A relativistic kinetic energy with a quadratic-plus-quartic potential in three dimensions

(a) A particle in three dimensions has H = √(p² + M²) + V with M = 2 and V = 2r⁴ − 4r² (ħ = c = 1). Enclose its lowest energy E₀ with angular momentum ℓ = 3.
(b) As in (a), with V = 4r⁴ − 4r².
(c) As in (a), with V = 9r⁴ − 4r².

Bounds are rounded outwards (lower ones down, upper ones up), and Kato's constant is rounded down. Gaps and percentages come from the rounded numbers as printed.

(a) Writing ψ = r³Yf(r), with Y a spherical harmonic, makes f a radial function in 9 dimensions, on which |p| acts as it does there. As e^(−t|p|) preserves positivity, Barta's |p| ≥ (|p|φ)/φ holds for φ > 0. On the Poisson kernel b(b² + r²)^(−5), and on its integral over b, |p| acts as −∂/∂b. By Cauchy–Schwarz, √(p² + M²) ≥ k|p| + M√(1 − k²) for 0 ≤ k ≤ 1.

Kato's inequality has the constant 9π/8 > 7/2 here, so |p| ≥ (7/2)/r. With k = 4/5 and U = V + (4/5)((7/2)/r),
  r(U − 167/288) = 2r⁵ − 4r³ − 167r/288 + 14/5 = (r − 9/8)²(2r³ + 9r²/2 + 115r/32 + 175183/82944) + (23105/82944)(r − 27/40)² ≥ 0
so E₀ ≥ 167/288 + 6/5 = 2563/1440 > 1.77.

φ = (1 + r²)^(−4) gives |p| ≥ 8/(1 + r²). With k = 12/13 and U = V + (12/13)(8/(1 + r²)),
  (r² + 1)(U − 4/3) = 2r⁶ − 2r⁴ − 16r²/3 + 236/39 = (r² − 4/3)²(2r² + 10/3) + 44/351 ≥ 0
so E₀ ≥ 4/3 + 10/13 = 82/39 > 2.10.

φ = (16/9 + r²)^(−5) gives |p| ≥ (12 − 3r²/4)/(16/9 + r²). With k = 12/13 and U = V + (12/13)((12 − 3r²/4)/(16/9 + r²)),
  (9r² + 16)(U − 17/12) = 18r⁶ − 4r⁴ − 4315r²/52 + 3004/39 = (r² − 4/3)²(18r² + 2253/52) + 35r⁴/52 + 29r²/52 ≥ 0
so E₀ ≥ 17/12 + 10/13 = 341/156 > 2.18.

Upper bound. The state f = e^(−a²r²/2) has ⟨H⟩ ≤ √(9a²/2 + 4) + 99/(2a⁴) − 18/a², by concavity of the root. That is least near a = 1.98, and a = 2 gives E₀ ≤ √22 + 99/32 − 9/2 = √22 − 45/32 < 3.29.

So 2.18 ≤ E₀ ≤ 3.29, a gap of 36% of the height above M + min V (3.06). Numerically (uncertified) E₀ ≈ 3.063. On the same scale the lower bounds 1.77, 2.10 and 2.18 miss it by 42%, 31% and 29%, and the upper by 7.4%.

(b) Kato's inequality has the constant 9π/8 > 7/2 here, so |p| ≥ (7/2)/r. With k = 12/13 and U = V + (12/13)((7/2)/r),
  r(U − 17/6) = 4r⁵ − 4r³ − 17r/6 + 42/13 = r(r − 7/8)²(4r² + 7r + 83/16) + (119/32)(r − 11/12)² + 13r/1024 + 6349/59904 ≥ 0
so E₀ ≥ 17/6 + 10/13 = 281/78 > 3.60.

φ = (1 + r²)^(−4) gives |p| ≥ 8/(1 + r²). With k = 12/13 and U = V + (12/13)(8/(1 + r²)),
  (r² + 1)(U − 86/25) = 4r⁶ − 186r²/25 + 1282/325 = (r² − 4/5)²(4r² + 133/22) + (39/110)(r² − 6/13)² ≥ 0
so E₀ ≥ 86/25 + 10/13 = 1368/325 > 4.20.

φ = (1 + r²)^(−5) gives |p| ≥ (9 − r²)/(1 + r²). With k = 12/13 and U = V + (12/13)((9 − r²)/(1 + r²)),
  (r² + 1)(U − 7/2) = 4r⁶ − 219r²/26 + 125/26 = 4r²(r² − 3/4)² + 6(r² − 185/208)² + 1325/21632 ≥ 0
so E₀ ≥ 7/2 + 10/13 = 111/26 > 4.26.

Upper bound. The state f = e^(−a²r²/2) has ⟨H⟩ ≤ √(9a²/2 + 4) + 99/a⁴ − 18/a², by concavity of the root. That is least near a = 2.46, and a = 5/2 gives E₀ ≤ √514/4 + 1584/625 − 72/25 = √514/4 − 216/625 < 5.33.

So 4.26 ≤ E₀ ≤ 5.33, a gap of 26% of the height above M + min V (4.13). Numerically (uncertified) E₀ ≈ 5.132. On the same scale the lower bounds 3.60, 4.20 and 4.26 miss it by 37%, 23% and 21%, and the upper by 4.8%.

(c) Kato's inequality has the constant 9π/8 > 7/2 here, so |p| ≥ (7/2)/r. With k = 12/13 and U = V + (12/13)((7/2)/r),
  r(U − 14/3) = 9r⁵ − 4r³ − 14r/3 + 42/13 = r(r − 2/3)²(9r² + 12r + 8) + (16/3)(r − 37/48)² + 347/5616 ≥ 0
so E₀ ≥ 14/3 + 10/13 = 212/39 > 5.43.

φ = (4/9 + r²)^(−4) gives |p| ≥ (16/3)/(4/9 + r²). With k = 12/13 and U = V + (12/13)((16/3)/(4/9 + r²)),
  (9r² + 4)(U − 65/12) = 81r⁶ − 259r²/4 + 883/39 = (r² − 1/2)²(81r² + 65) + 16(r² − 5/8)² + 11/78 ≥ 0
so E₀ ≥ 65/12 + 10/13 = 965/156 > 6.18.

φ = (16/25 + r²)^(−5) gives |p| ≥ (36/5 − 5r²/4)/(16/25 + r²). With k = 24/25 and U = V + (24/25)((36/5 − 5r²/4)/(16/25 + r²)),
  (25r² + 16)(U − 23/4) = 225r⁶ + 44r⁴ − 951r²/4 + 404/5 = 225r²(r² − 1/2)² + 269(r² − 147/269)² + 631/1345 ≥ 0
so E₀ ≥ 23/4 + 14/25 = 631/100 = 6.31.

Upper bound. The state f = e^(−a²r²/2) has ⟨H⟩ ≤ √(9a²/2 + 4) + 891/(4a⁴) − 18/a², by concavity of the root. That is least near a = 3.07, and a = 3 gives E₀ ≤ √178/2 + 11/4 − 2 = 3/4 + √178/2 < 7.43.

So 6.31 ≤ E₀ ≤ 7.43, a gap of 20% of the height above M + min V (5.66). Numerically (uncertified) E₀ ≈ 7.214. On the same scale the lower bounds 5.43, 6.18 and 6.31 miss it by 32%, 18% and 16%, and the upper by 3.8%.